Delsarte–Yudin bounds for 33 particles on the sphere S² with the double-Gaussian potential exp(−r²) − 0.25 exp(−0.25r²)

N = 33 classical particles lie on the unit sphere in ℝ³, and r is the chord between two. The energy E sums exp(−r²) − 0.25 exp(−0.25r²) over all 528 pairs, and E₀ is its minimum. Particles may coincide.

Bounds, including those on the energy's second difference in N, are rounded outwards (lower ones down, upper ones up). Gaps and the slack on the trial come from the printed bounds, and shares of the slack are rounded so that they add up.

Write exp(−r²) − 0.25 exp(−0.25r²) as f(t), with t = x·y = 1 − r²/2. The zonal polynomials of S² are P₁ = t, P₂ = (3t² − 1)/2, P₃ = (5t³ − 3t)/2, P₄ = (35t⁴ − 30t² + 3)/8, P₅ = (63t⁵ − 70t³ + 15t)/8, … By the addition theorem, each structure factor S_k = 1 + (2/33) Σ_pairs P_k(t) is a sum of squares. For h = Σ c_k P_k,
E = 544.5 c₀ − 16.5 h(1) + Σ_pairs (f − h) + 16.5 Σ_(k≥1) c_k S_k,
so E₀ ≥ 544.5 c₀ − 16.5 h(1) if h ≤ f and c₁, c₂, … ≥ 0. Numerically f = 0.0874 + 0.318 P₁ + 0.225 P₂ + 0.0885 P₃ + 0.0246 P₄ + 0.00533 P₅ + 0.000951 P₆ + 0.000144 P₇ + (1.90×10⁻⁵) P₈ + … No coefficient with 1 ≤ k ≤ 20 is below −10⁻⁵.

Linear programs find h, and interval arithmetic proves h ≤ f. The dual optimum (uncertified) gives a particle w partners at each contact point t, and its first negative S_k shows the least degree worth trying next.
degree | t (w) with w ≥ 0.01 | f(t) | lower bound | next S_k ≤ −0.002 (k ≤ 30) | seconds
1 | −0.031 (32) | −0.022 | −11.7 | S₂ = −15 | 0.04
2 | −1 (8), 0.29 (24) | −0.074, 0.066 | 16.6 | S₃ = −16 | 0.03
3 | −0.593 (15.9), 0.524 (16.1) | −0.071, 0.189 | 31.36 | S₄ = −11 | 0.03
4 | −1 (3.5), −0.318 (16.3), 0.629 (12.2) | −0.074, −0.058, 0.268 | 34.403 | S₅ = −11 | 0.03
5 | −0.785 (8.7), −0.045 (14), 0.705 (9.2) | −0.074, −0.025, 0.339 | 35.103 | S₆ = −7.7 | 0.03
7 | −0.871 (5.3), −0.387 (10), 0.252 (10.3), 0.772 (6.4) | −0.074, −0.063, 0.052, 0.411 | 35.20824 | S₈ = −4.5 | 0.04
9 | −0.932 (2.9), −0.646 (6.4), −0.181 (8.6), 0.348 (8.4), 0.786 (5.7) | −0.074, −0.073, −0.044, 0.091, 0.427 | 35.209388 | S₁₂ = −2.4 | 0.04
12 | −1 (0.48), −0.894 (3), −0.621 (6.1), −0.172 (8.4), 0.35 (8.3), 0.786 (5.7) | −0.074, −0.074, −0.072, −0.043, 0.092, 0.427 | 35.209388 | S₁₃ = −4.4 | 0.04
30 | −0.998 (0.16), …, −0.163 (6), 0.249 (4.7), 0.421 (4.4), 0.789 (5.5) | −0.074, …, −0.042, 0.051, 0.127, 0.431 | 35.209393 | – | 0.07

The best of 300 descents has, numerically, the point group D3, 6 kinds of site (6 + 6 + 6 + 6 + 6 + 3) and the Delaunay coordinations 4 (×3), 5 (×6), 6 (×24), with t from −0.998 to 0.826. Its S_k start 0, 5×10⁻¹⁰, 3×10⁻⁸, 4.0×10⁻⁶, 1.2×10⁻⁶, 0.0042, 0.031, 0.0036. Its verified energy gives 35.209393 ≤ E₀ ≤ 35.209583. Random positions average 46.14, so the correlation energy (the amount that the upper bound saves) is 10.93. Relative to the correlation energy, the gap is 429% at degree 1, 170% at 2, 35% at 3, 7.4% at 4, 0.98% at 5, 0.012% at 7, 0.0018% at 9, 0.0018% at 12 and 0.0017% at 30.

A short certificate is exactly
h = 0.087385 + 0.31788 P₁ + 0.22523 P₂ + 0.08847 P₃ + 0.02458 P₄ + 0.00533 P₅ + 0.00095 P₆ + 0.00014 P₇ + 0.00002 P₈,
with h ≤ f proved on 10 subintervals. It has h(1) = 0.749985 against f(1) = 0.75, so E₀ ≥ 35.20638. Its slack on the trial is 0.00320. From unrounded values, the S_k supply 4.4% of that, including S₇ (2.3%). The table shares out the rest, assigning the trial's pairs to the nearest local minimum of f − h.
t | P₁, P₂, P₃, P₄, P₅, P₆, P₇, P₈ | f | h | pairs | share of slack
−1 | −1, 1, −1, 1, −1, 1, −1, 1 | −0.073654 | −0.073655 | 36 | 8.3%
−0.661 | −0.661, 0.155, 0.269, −0.428, 0.294, 0.001, −0.253, 0.313 | −0.072877 | −0.072884 | 246 | 63.2%
0.837 | 0.837, 0.551, 0.21, −0.105, −0.326, −0.413, −0.363, −0.208 | 0.491372 | 0.491371 | 246 | 24.1%

The same h gives E₀ ≥ 0.0436925N² − 0.3749925N for every N.
N | lower | upper
31 | 30.36372 | 30.36680
32 | 32.74136 | 32.74427
33 | 35.20638 | 35.209583
34 | 37.75878 | 37.76206
35 | 40.39857 | 40.40212
With the best bounds for 33, this puts E₀(34) − 2E₀(33) + E₀(32) between 0.0809 and 0.0876.